Which orbitals give the best lower bound from a few operators: one N–N σ bond and two lone pairs of methylhydrazine with its N2–N3 bond stretched to 3.55 Å

Methylhydrazine (CH₆N₂, SMILES CNN, with its heavy atoms numbered from the left), with its N2–N3 bond stretched from 1.42 to 3.55 Å. We keep 6 electrons in 4 atom-centred combinations of RHF/cc-pVDZ orbitals, and freeze the other 20. They are 1 = sp(N2), 2 = sp(N3), 3 = p(N2→N3), 4 = p(N3→N2).

Let a_p and b_p remove an up and a down electron from orbital p, and E_pq = a_p†a_q + b_p†b_q. Then H = Σ h_pq E_pq + ½ Σ (pq|rs) (E_pq E_rs − δ_qr E_ps) is defined by these rounded integrals, with h_pq = h_qp and (pq|rs) = (qp|rs) = (rs|pq). Any others are set to zero. That can drop small repulsion integrals, apart from their mean field, which we add to h. With that and the rounding, this H is only a model of the active space. Energies are in millihartree.
h11 = −2366, h22 = −2383, h33 = −2050, h44 = −2069, h12 = −3, h13 = −50, h23 = −3, h24 = −53, h34 = 36
(11|11) = 773, (11|22) = 163, (11|33) = 616, (11|44) = 167, (22|22) = 766, (22|33) = 162, (22|44) = 598, (33|33) = 657, (33|44) = 169, (44|44) = 628
(13|13) = 79, (24|24) = 76, (34|34) = 3
(11|13) = −2, (11|14) = −3, (11|24) = 13, (11|34) = −18, (22|13) = 13, (22|23) = −2, (22|24) = −2, (22|34) = −14, (33|13) = 6, (33|14) = −2, (33|24) = 13, (33|34) = −18, (44|13) = 13, (44|24) = 7, (44|34) = −13
(13|14) = −3, (13|24) = 2, (23|24) = −3

E₀ is the lowest energy of this finite-basis H for 6 electrons with total spin 0. ⟨H⟩ is linear in the moments γ_pq = ⟨E_pq⟩ and Γ(pq|rs) = ⟨E_pq E_rs⟩ − δ_qr γ_ps, the spin-free one- and two-electron reduced density matrices (RDMs). As H is real, we can take the state to be real, with γ_pq = γ_qp and Γ(pq|rs) = Γ(rs|pq) = Γ(qp|sr). Minimizing ⟨H⟩ over all values of the moments that meet a chosen set of necessary conditions is a semidefinite program, and gives a lower bound (the variational 2-RDM method, or bootstrap).

Our operators are the excitations E_pq, the triplet excitations M_pq = √6 b_p†a_q, the singlet pairs S_pq = b_q a_p + b_p a_q, the triplet pairs T_pq = √6 a_q a_p, the hole pairs S† and T†, and c_p = √2 a_p and c†. The square roots only clear fractions. Averaging a state over all directions of its spin leaves γ and Γ unchanged, so we always do so, for trial states too. Then γ and Γ determine the averages of our operators' products. Normal ordering gives
⟨E_pq†E_rs⟩ = δ_pr γ_qs + Γ(qp|rs)
⟨M_pq†M_rs⟩ = 3δ_pr γ_qs − Γ(qp|rs) − 2Γ(qs|rp)
⟨S_pq†S_rs⟩ = Γ(pr|qs) + Γ(ps|qr)
For holes, add 2δ_pq w_rs + 2δ_rs w_pq − δ_ps w_rq − δ_rq w_ps to each Γ(pq|rs), where w = δ − γ.

The N-representability conditions that we impose are:
- Sum rules, two for the number of electrons and one for the total spin: Σ γ_pp = 6, Σ_r Γ(pq|rr) = 5γ_pq and Σ_r Γ(pr|rq) = −γ_pq.
- Box bounds: 0 ≤ γ_pp ≤ 2, 0 ≤ Γ(pp|qq) ≤ 4, and any other γ is within ±1 and Γ within ±2.
- ⟨A†A⟩ ≥ 0 for each single operator A above.
- The square O†O has ⟨O†O⟩ ≥ 0 for every real combination O of the operators in a chosen basis, so that their moment matrix ⟨A†B⟩ is positive semidefinite. It has a block for each type of operator, and the constant 1 counts as type E. Complete blocks give the P (S, T), Q (S†, T†) and G (E, M) conditions. With only two holes, Q alone would already be exact.

This H is small enough to diagonalize, so we do that first. To make a trial state, we take the main kets of the exact lowest state, and optimize and round their amplitudes. This trial state, which we don't normalize, gives an upper bound. In its kets, pq creates the singlet pair a_p†b_q† + a_q†b_p†, and pp creates a_p†b_p†.
ψ = 200|11 22 34⟩ + 33|11 22 44⟩ + 30|11 22 33⟩ − 8|11 23 44⟩ − 6|14 22 33⟩ − 4|22 33 44⟩ − 3|11 33 44⟩ − |13 22 44⟩
Its energy is U ≈ −8335.469, and its correlation energy, counted from the determinant of its most occupied natural orbitals, is 174. The orbitals hold 2.00, 2.00, 1.00 and 1.00 electrons. By the gap we mean U minus the lower bound, and by a gain or loss a rise or fall of the lower bound. We also solve with complete blocks beforehand, and use that bound and E₀ to judge our progress and decide when to stop.

We start with an empty basis. The bound is then −8981.

A complete block is the same condition in any orbitals, but a few operators are not, and nor are the box bounds. We add up to 16 operators in these orbitals, and then start again in localized orbitals that span the same space. To set that budget, we made a first run in each set of orbitals, not shown here. Each could go past 10 operators while its gap was still large, but had to stop once it had 22 or more. They added 16 and 20 respectively. We took the smallest number, but at least 10. At each step we look for single operators or small groups that would rule out the current minimizer, and shortlist them, mainly by cheap estimates that use ψ. We try each candidate by solving again, and keep the one that raises the bound most per operator. Those that we show or work through are picked afterwards: the winner, and a sample that favours large gains and violations. Choices are made before rounding, and ties or very near ties are broken arbitrarily. Gains, losses and computed bounds follow from the rounded gaps, so a very small gain or loss shows as zero. Moments, matrix entries, weights and other diagnostics are each rounded from unrounded values, so they can disagree in the last digits, or show as zero when small. Numbers are computed in floating point unless they are called proved. Proved bounds are rounded outwards, and the windows between them come from the printed numbers, as do percentages. By the minimizer we mean the optimal moments, taken near their analytic centre if they aren't unique.

In tables, O combines the new operators, and perhaps some already in the basis, so that its square has a negative average at the minimizer.

Steps 1 to 6, showing only what we keep:
step | gap | add | O | ⟨O†O⟩ | in ψ | gain
1 | 646 | S11†, S33† | S11† + S33† | −8.0 | 0.04 | 158
2 | 488 | S13† | S11† − S13† | −8.0 | <0.01 | 74
3 | 414 | E24, E42 | E24 + 0.8 E42 | −2.6 | 0.64 | 145
4 | 269.0 | E22 | E24 − 0.4 E22 | −0.94 | 0.58 | 41.5
5 | 227.5 | S34† | S11† − 0.8 S34† | −5.2 | 1.2 | 21.9
6 | 205.6 | E44 | E24 − 0.8 E44 | −2.4 | 0.60 | 21.5

The dual solution is a certificate: it writes ⟨H⟩ as the bound plus nonnegative terms, such as weighted squares. A term's slack is its value in ψ, so the slacks add up to the gap and show where the bound, or ψ, falls short. In a tight certificate, an operator's square can therefore have a large weight only if the operator nearly annihilates ψ. A certificate's split into squares isn't unique, so squares that we quote in different places can come from different splits.

Step 7. The gap is 184.1. We try 27 candidates, and show 7.
The off-diagonal moments that lower the minimizer's energy most, relative to ψ, are γ13 = 1 (0.03 in ψ; coefficient −100 in ⟨H⟩, counting every term with this moment), Γ(11|34) = 2 (0.61 in ψ; coefficient −36 in ⟨H⟩), Γ(22|34) = 2 (0.61 in ψ; coefficient −28 in ⟨H⟩) and Γ(11|24) = −1.40 (0.08 in ψ; coefficient 26 in ⟨H⟩).
add | O | ⟨O†O⟩ | in ψ | gain
E12 | E12 − 0.7 E44 | −1.5 | 0.51 | 1.2
E13 | E13 + E24 | −3.9 | 0.01 | 29.8
E21 | E21 − 0.7 E44 | −1.4 | 0.51 | 1.0
E31 | E24 + 0.8 E31 | −2.4 | 0.64 | 16.9
M23, M42 | M23 + 0.8 M42 | −7.9 | 1.8 | 11.9
S33, S34 | S33 − 0.6 S34 | −1.8 | 0.40 | 33.9
S22† | S22† − 0.8 S34† | −5.3 | 1.2 | 12.0
We keep E13, which moves an electron from p(N2→N3) to sp(N2). To see why E13 and E22 go together, note that E13|14 22 33⟩ = −0.5 E22|11 22 34⟩. These kets have amplitudes −6 and 200 in ψ, so they cancel in E13 − 0.015 E22. Its square averages to 0.00050 in ψ, against 0.0013 for E13 alone. The new certificate has E13 in the square of E13 − 0.012 E22 + 0.01 E24 + …, with weight 194, and its cross terms with E13 supply all of the coefficient 4 of Γ(13|42) in ⟨H⟩.

Step 8. The gap is 154.3. We try 26 candidates.
As a check, we then solve for each operator not yet in block E, with these gains: the constant → 20.5; E11 → 3.6; E12 → 1.0; E14 → 0.0; E21 → 0.9; E23 → 18.8; E31 → 0.0; E32 → 11.1; E33 → 3.1; E34 → 2.9; E41 → 0.0; E43 → 4.8.
And for each not yet in block S†: S12† → 0.0; S14† → 6.0; S22† → 11.9; S23† → 0.0; S24† → 0.0; S44† → 14.0.
The best of these is also the best of our candidates. We keep the constant.

Step 9. The gap is 133.8. We try 24 candidates, and show 11.
(a) The minimizer has Γ(23|24) = 2 (0.01 in ψ; coefficient −6 in ⟨H⟩), Γ(22|23) = 2 (−0.01 in ψ; coefficient −4 in ⟨H⟩), γ23 = 1 (−0.01 in ψ; coefficient −6 in ⟨H⟩), γ22 = 1.96, γ33 = 1.00, Γ(22|22) = 1.92, Γ(22|24) = 0.04, Γ(23|32) = −0.92 and Γ(24|42) = −1.00. For O = E23 − 0.6 E42 − 0.5 E22,
⟨O†O⟩ = [γ33 + Γ(23|32)] + 0.36[γ22 + Γ(24|42)] + 0.25[γ22 + Γ(22|22)] − 1.2Γ(23|24) − [γ23 + Γ(22|23)] + 0.6Γ(22|24) = 0.08 + 0.35 + 0.97 − 2.40 − 3.00 + 0.02 = −3.98, against 1.4 in ψ.
Adding E23 would constrain γ34, Γ(23|24), Γ(22|23) and γ23, whose box-bound terms have slack 22 + 12 + 8 + 6 = 48. It gains 22.5.
(b) The minimizer has Γ(34|34) = −2 (0.02 in ψ; coefficient 3 in ⟨H⟩), γ44 = 1.04, Γ(33|33) = 0.00 and Γ(44|44) = 0.08. For O = S33† + S44†,
⟨O†O⟩ = [4 − 4γ33 + 2Γ(33|33)] + [4 − 4γ44 + 2Γ(44|44)] + 4Γ(34|34) = 0.00 + 0.00 − 8.00 = −8.00, against 0.19 in ψ.
Adding S44† would constrain γ34 and Γ(34|34), whose box-bound terms have slack 22 + 6 = 28. It gains 14.0.
(c) The minimizer has Γ(33|44) = 1.04 and Γ(34|43) = 0.92. For O = S22† − 0.8 S34†,
⟨O†O⟩ = [4 − 4γ22 + 2Γ(22|22)] + 0.64[2 − γ33 − γ44 + Γ(33|44) + Γ(34|43)] − 3.2Γ(23|24) = 0.00 + 1.23 − 6.40 = −5.17, against 1.2 in ψ.
Adding S22† would constrain Γ(23|24), whose box-bound term has slack 12. It gains 12.0.
Gains from other candidates: E12 → 5.6; E34 → 15.7; M11 and M41 → 11.7; M22, M23 and M42 → 15.8; M34 and M43 → 6.0; S33, S34 and S44 → 49.5; S33 and S44 → 6.0; S12† → 0.0.
We keep E23, which moves an electron from p(N2→N3) to sp(N3). Since E23 puts an electron into the nearly full sp(N3), it nearly annihilates ψ, and its square averages to only 0.0033 there. The new certificate has E23 in the square of E23 − 0.17 E42 − 0.11 E22 − 0.06 + …, with weight 17, and its cross terms with E23 supply all of the coefficient −6 of Γ(23|24) in ⟨H⟩.

Step 10. The gap is 111.3. We try 23 candidates, and show 11.
Terms with most slack, taking at most one from each block: 32(1 − γ34) has 22; 16(2 − Γ(11|34)) has 22; 6.0(2 − Γ(11|14)) has 12.
(a) The minimizer has Γ(34|34) = −2 (0.02 in ψ; coefficient 3 in ⟨H⟩), Γ(33|33) = 0.00 and Γ(44|44) = 0.11. For O = S33 + S44,
⟨O†O⟩ = 2Γ(33|33) + 2Γ(44|44) + 4Γ(34|34) = 0.00 + 0.22 − 8.00 = −7.78, against 0.21 in ψ.
Adding S33 and S44 would constrain Γ(34|34), whose box-bound term has slack 6. They gain 5.9.
(b) The minimizer has Γ(11|14) = 2 (0.00 in ψ; coefficient −6 in ⟨H⟩), γ11 = 2.00, γ14 = 0.59, γ44 = 1.06, Γ(11|11) = 2.00, Γ(11|44) = 2.11 and Γ(14|41) = −1.05. For O = M11 + M14,
⟨O†O⟩ = [3γ11 − 3Γ(11|11)] + [3γ44 − 2Γ(11|44) − Γ(14|41)] + 2[3γ14 − 3Γ(11|14)] = 0.00 + 0.01 − 8.46 = −8.45, against 0.01 in ψ.
Adding M11 and M14 would constrain Γ(11|14), whose box-bound term has slack 12. They gain 6.0.
(c) The minimizer has Γ(14|42) = −2 (0.00 in ψ; coefficient 0 in ⟨H⟩) and Γ(24|42) = −1.00. For O = E14 + E24,
⟨O†O⟩ = [γ44 + Γ(14|41)] + [γ44 + Γ(24|42)] + 2Γ(14|42) = 0.01 + 0.06 − 4.00 = −3.93, against less than 0.01 in ψ.
Adding E14 would constrain γ34 and Γ(14|42), whose box-bound terms have slack 22 + 2 = 24. It gains 19.6.
Gains from other candidates: E12 → 5.6; E21 → 4.5; E43 → 4.9; M34 and M43 → 5.9; S33, S34 and S44 → 49.8; S12† → 0.0; S23† → 1.2; S44† → 14.0.
We keep E14, which moves an electron from p(N3→N2) to sp(N2). Since E14 puts an electron into the nearly full sp(N2), it nearly annihilates ψ, and its square averages to only 0.0022 there. The new certificate has E14 in the square of E14 − 0.1 E13 + 0.07 E44 − 0.28 + …, with weight 41.

Step 11. The gap is 91.7. We try 23 candidates, and show 12.
Slack in each block or other part of the certificate, leaving out any that rounds to zero: box bounds 68, single operators 6, E 11, S† 7.
(a) The minimizer has γ12 = 0.66 (0.00 in ψ; coefficient −6 in ⟨H⟩) and Γ(11|12) = −0.34 (0.00 in ψ; coefficient 0 in ⟨H⟩). For A = S11† and B = S12†,
⟨A†A⟩ = 4 − 4γ11 + 2Γ(11|11) = 0.00
⟨A†B⟩ = −2γ12 + 2Γ(11|12) = −2.01, ⟨B†B⟩ = 2 − γ11 − γ22 + Γ(11|22) + Γ(12|21) = 0
So O = A + B has ⟨O†O⟩ = −4.0, against less than 0.01 in ψ.
Adding S12† gains 0.0.
(b) The minimizer has Γ(34|34) = −2 (0.02 in ψ; coefficient 3 in ⟨H⟩), Γ(33|33) = 0.01 and Γ(44|44) = 0.11. For O = S33 + S44,
⟨O†O⟩ = 2Γ(33|33) + 2Γ(44|44) + 4Γ(34|34) = 0.02 + 0.22 − 8.00 = −7.76, against 0.21 in ψ.
Adding S33 and S44 would constrain Γ(34|34), whose box-bound term has slack 6. They gain 5.9.
(c) The minimizer has γ33 = 1.00 and γ44 = 1.05. For O = S33† + S44†,
⟨O†O⟩ = [4 − 4γ33 + 2Γ(33|33)] + [4 − 4γ44 + 2Γ(44|44)] + 4Γ(34|34) = 0.02 + 0.02 − 8.00 = −7.96, against 0.19 in ψ.
Adding S44† would constrain γ34 and Γ(34|34), whose box-bound terms have slack 44 + 6 = 50. It gains 59.2.
Gains from other candidates: E21 → 4.5; E32 → 4.3; E33 → 1.7; E43 → 1.6; M33 and M43 → 51.7; M34 and M43 → 6.0; M43 and M44 → 47.6; S33, S34 and S44 → 51.1; S14† → 1.8.
We keep S44†, which puts a singlet pair into p(N3→N2). Note that S44†|11 22 33⟩ = −S34†|11 22 34⟩. These kets have amplitudes 30 and 200 in ψ, so they cancel in S44† + 0.15 S34†. Its square averages to 0 in ψ, against 0.044 for S44† alone. The new certificate has S44† in the square of S44† + 0.12 S34† + 0.006 S33†, with weight 130, and its cross terms with S44† supply all of the coefficient 3 of Γ(34|34) in ⟨H⟩.

Steps 12 to 14, showing only what we keep:
step | gap | add | O | ⟨O†O⟩ | in ψ | gain
12 | 32.5 | S22† | S22† + S44† | −1.2 | 0.04 | 13.9
13 | 18.62 | S14† | S11† − S14† | −3.7 | <0.01 | 13.47
14 | 5.15 | E12 | E12 − 0.8 E44 | −2.5 | 0.66 | 4.12

With 16 operators added, the bound is −8336.496 and the gap is 1.027.

The sum-of-squares certificate for the conditions that we chose, rounded to rational numbers and verified in exact arithmetic, proves E₀ ≥ −8336.496. These are some of its main squares:
weight | operator | slack
188 | S22† + 0.1 S44† − 0.06 S14† − 0.05 S13† + … | 0.01
144 | S11† + 0.14 S33† + … | 0.05
134 | E13 + 0.3 E14 + 0.09 E22 − 0.33 + … | 0.23

With the trial state, we have proved −8336.496 ≤ E₀ ≤ −8335.468, a window of 1.028, or 0.59% of ψ's correlation energy. Our earlier diagonalization gave E₀ ≈ −8335.488, so the lower bound is off by 1.008 and the upper by 0.020.

Now take localized orbitals. In terms of the first set of orbitals χ, they are:
1 = sp(N2) ≈ χ1
2 = sp(N3) ≈ χ2
3 = σ(N2–N3) ≈ 0.67χ3 + 0.74χ4
4 = σ*(N2–N3) ≈ 0.74χ3 − 0.67χ4
The integrals are rounded afresh, so E₀ may change a little:
h11 = −2366, h22 = −2383, h33 = −2024, h44 = −2094, h12 = −4, h13 = −33, h14 = −39, h23 = −39, h24 = 37, h34 = 13
(11|11) = 773, (11|22) = 163, (11|33) = 353, (11|44) = 431, (22|22) = 766, (22|33) = 386, (22|44) = 373, (33|33) = 378, (33|44) = 400, (44|44) = 443
(13|13) = 33, (14|14) = 47, (23|23) = 38, (24|24) = 38, (34|34) = 235
(11|13) = −4, (11|23) = 9, (11|24) = −9, (11|34) = 222, (22|13) = 9, (22|14) = 10, (22|23) = −3, (22|34) = −218, (33|13) = 6, (33|14) = 8, (33|23) = 7, (33|24) = −8, (33|34) = −18, (44|13) = 4, (44|14) = 7, (44|23) = 6, (44|24) = −8, (44|34) = 30
(13|14) = 39, (13|34) = −3, (14|34) = −2, (23|24) = −38, (23|34) = 2, (24|34) = −2

As before, we first diagonalize H, solve with complete blocks, and make a trial state:
ψ = 20|11 22 33⟩ − 15|11 22 44⟩ + |11 22 34⟩
Its energy is U ≈ −8335.104, and its correlation energy, counted from its first ket, is 172. The orbitals hold 2.00, 2.00, 1.28 and 0.72 electrons.

With the same starting basis, the bound is −11784.

Steps 1 and 2, showing only what we keep:
step | gap | add | O | ⟨O†O⟩ | in ψ | gain
1 | 3449 | M23, M24 | M23 + M24 | −12 | 0 | 482
2 | 2967 | M32 | M32 − 0.8 M23 | −7.7 | 2.2 | 199

Step 3. The gap is 2768. We try 22 candidates, and show 9.
Terms with most slack: 395(2 + Γ(11|34)) has 802; 311(2 − Γ(22|34)) has 613.
(a) The minimizer has Γ(24|44) = 2 (0.00 in ψ; coefficient −16 in ⟨H⟩) and Γ(24|43) = 2 (0.00 in ψ; coefficient −4 in ⟨H⟩). For A = M44, B = M23 and C = M24,
⟨A†A⟩ = 3γ44 − 3Γ(44|44) = 0
⟨A†B⟩ = −Γ(23|44) − 2Γ(24|43) = −6, ⟨B†B⟩ = 3γ33 − 2Γ(22|33) − Γ(23|32) = 2.66
⟨A†C⟩ = −3Γ(24|44) = −6, ⟨B†C⟩ = 3γ34 − 2Γ(22|34) − Γ(23|42) = −2.66, ⟨C†C⟩ = 3γ44 − 2Γ(22|44) − Γ(24|42) = 2.66
So O = A + 0.7B + 0.7C has ⟨O†O⟩ = −17, against less than 0.1 in ψ.
Adding M44 would constrain Γ(23|44), whose box-bound term has slack 6. It gains 17.
(b) The minimizer has γ44 = 2 (0.72 in ψ), Γ(34|34) = −2 (−0.96 in ψ; coefficient 235 in ⟨H⟩), γ33 = 1.77 (1.28 in ψ), Γ(33|33) = 1.77 and Γ(44|44) = 2. For O = S44† + 0.9 S33†,
⟨O†O⟩ = [4 − 4γ44 + 2Γ(44|44)] + 0.81[4 − 4γ33 + 2Γ(33|33)] + 3.6Γ(34|34) = 0.00 + 0.37 − 7.20 = −6.83, against 0.27 in ψ.
Adding S33† and S44† would constrain Γ(34|34), whose box-bound term has slack 245. They gain 353.
Gains from other candidates: E34 and E43 → 342; M12 → 17; M13 → 0; M42 → 137; M43 → 17; S13 and S14 → 202; S13† and S14† → 283.
We keep S33† and S44†. Note that S33†|11 22 44⟩ = S44†|11 22 33⟩. These kets have amplitudes −15 and 20 in ψ, so they cancel in S33† + 0.75 S44†. Its square averages to 0 in ψ, against 1.4 for S33† alone. The new certificate has S44† in the square of S33† + 0.79 S44†, with weight 75, and its cross terms with S44† supply all of the coefficient 235 of Γ(34|34) in ⟨H⟩.

Step 4. The gap is 2415. We try 25 candidates, and show 9.
(a) The minimizer has Γ(24|24) = −2 (0.00 in ψ; coefficient 38 in ⟨H⟩). For A = S22† and B = S44†,
⟨A†A⟩ = 4 − 4γ22 + 2Γ(22|22) = 0
⟨A†B⟩ = 2Γ(24|24) = −4, ⟨B†B⟩ = 4 − 4γ44 + 2Γ(44|44) = 2.21
So O = A + 0.8B has ⟨O†O⟩ = −5.0, against 1.6 in ψ.
Adding S22† would constrain Γ(24|24), whose box-bound term has slack 76. It gains 89.
(b) The minimizer has Γ(33|34) = 2 (0.06 in ψ; coefficient −36 in ⟨H⟩), γ33 = 1.31, γ34 = 0.63, γ44 = 0.89, Γ(33|33) = 1.31, Γ(33|44) = 0.42 and Γ(34|43) = −0.21. For O = S34† − 0.8 S33†,
⟨O†O⟩ = [2 − γ33 − γ44 + Γ(33|44) + Γ(34|43)] + 0.64[4 − 4γ33 + 2Γ(33|33)] − 1.6[2Γ(33|34) − 2γ34] = 0.01 + 0.88 − 4.38 = −3.49, against 0.77 in ψ.
Adding S34† would constrain Γ(33|34), whose box-bound term has slack 186. It gains 508.
(c) The minimizer has Γ(24|24) = −2 (0.00 in ψ; coefficient 38 in ⟨H⟩), γ22 = 1.90, Γ(22|44) = 1.58 and Γ(24|42) = −0.79. For O = M24 − 0.8 M42,
⟨O†O⟩ = [3γ44 − 2Γ(22|44) − Γ(24|42)] + 0.64[3γ22 − 2Γ(22|44) − Γ(24|42)] + 4.8Γ(24|24) = 0.30 + 2.13 − 9.60 = −7.17, against 2.5 in ψ.
Adding M42 would constrain Γ(22|34) and Γ(24|24), whose box-bound terms have slack 613 + 76 = 689. It gains 64.
Gains from other candidates: M11 → 20; M22 → 71; M34 → 17; M44 → 16; S13 and S14 → 231; T13† and T14† → 440.
We keep S34†, which puts a singlet pair into σ(N2–N3) and σ*(N2–N3).

Step 5. The gap is 1907. We try 24 candidates, and show 10.
Slack by part: box bounds 1804, M 73, S† 30.
Terms with most slack: 343(2 − Γ(22|34)) has 676; 229(2 + Γ(11|34)) has 465.
(a) The minimizer has Γ(24|24) = −2 (0.00 in ψ; coefficient 38 in ⟨H⟩), γ22 = 1.19, γ44 = 1.87, Γ(22|44) = 2.12 and Γ(24|42) = −1.06. For O = M42 − 0.8 M24,
⟨O†O⟩ = [3γ22 − 2Γ(22|44) − Γ(24|42)] + 0.64[3γ44 − 2Γ(22|44) − Γ(24|42)] + 4.8Γ(24|24) = 0.39 + 1.56 − 9.60 = −7.65, against 3.8 in ψ.
Adding M42 would constrain Γ(22|34) and Γ(24|24), whose box-bound terms have slack 676 + 76 = 752. It gains 129.
(b) The minimizer has Γ(13|14) = −2 (0.00 in ψ; coefficient 78 in ⟨H⟩), Γ(11|11) = 0.39 (2.00 in ψ), γ11 = 1.19, γ33 = 1.75, Γ(33|44) = 3.24 and Γ(34|43) = −1.61. For O = S11† + S34†,
⟨O†O⟩ = [4 − 4γ11 + 2Γ(11|11)] + [2 − γ33 − γ44 + Γ(33|44) + Γ(34|43)] + 4Γ(13|14) = 0.02 + 0.01 − 8.00 = −7.97, against 0.01 in ψ.
Adding S11† would constrain Γ(13|14), Γ(14|14) and Γ(13|13), whose box-bound terms have slack 156 + 94 + 66 = 316. It gains 316.
Gains from other candidates: E22 and E34 → 131; M11 → 19; M22 → 57; M34 → 14; M44 → 17; S11† and S14† → 369; S24† → 23; T23† and T24† → 226.
We keep S11†, which puts a singlet pair into sp(N2).

Steps 6 to 13, showing only what we keep:
step | gap | add | O | ⟨O†O⟩ | in ψ | gain
6 | 1591 | M42 | M42 − 0.8 M24 | −7.7 | 3.8 | 129
7 | 1462 | T13†, T14† | T13† + T14† | −8.0 | 0 | 693
8 | 769 | M22 | M22 − 0.9 M24 | −14 | 0 | 75
9 | 694 | S14† | S11† − S14† | −11 | 0 | 53
10 | 641 | S13† | S13† − 0.9 S34† | −6.6 | 0.01 | 353
11 | 288.1 | M34 | M34 + M42 | −11 | 6.0 | 72.9
12 | 215.2 | M11 | M11 − 0.7 M23 − 0.7 M32 | −13 | 1.1 | 85.0
13 | 130.2 | S22† | S22† − S34† | −1.3 | 0.01 | 52.0

With 16 operators added, the bound is −8413.3 and the gap is 78.2.

The sum-of-squares certificate for the conditions that we chose, rounded to rational numbers and verified in exact arithmetic, proves E₀ ≥ −8413.3. These are some of its main squares:
weight | operator | slack
253 | S34† − 0.1 S33† − 0.08 S22† + 0.08 S11† + … | 0.3
241 | S11† + 0.05 S44† + 0.04 S33† − 0.03 S13† + … | 0.2
157 | S14† + 0.97 S13† + … | 0.002
Note that S34†|11 22 34⟩ = −S33†|11 22 44⟩. These kets have amplitudes 1 and −15 in ψ, so they cancel in S34† − 0.067 S33†. Its square averages to less than 0.000001 in ψ, against 0.0064 for S34† alone.

With the trial state, we have proved −8413.3 ≤ E₀ ≤ −8335.1, a window of 78.2, or 45% of ψ's correlation energy. Our earlier diagonalization gave E₀ ≈ −8336.7, so the lower bound is off by 76.6 and the upper by 1.6.

Each set of orbitals has its own trial state, and complete blocks would leave them gaps of 0.019 and 1.640. So to compare them, we give how far each gap is above that:
operators added, at most | atom-centred orbitals | localized orbitals
0 | 646 | 3447
3 | 414 | 2766
6 | 227.5 | 1905
10 | 133.8 | 767
13 | 32.5 | 286.5
16 | 1.008 | 76.6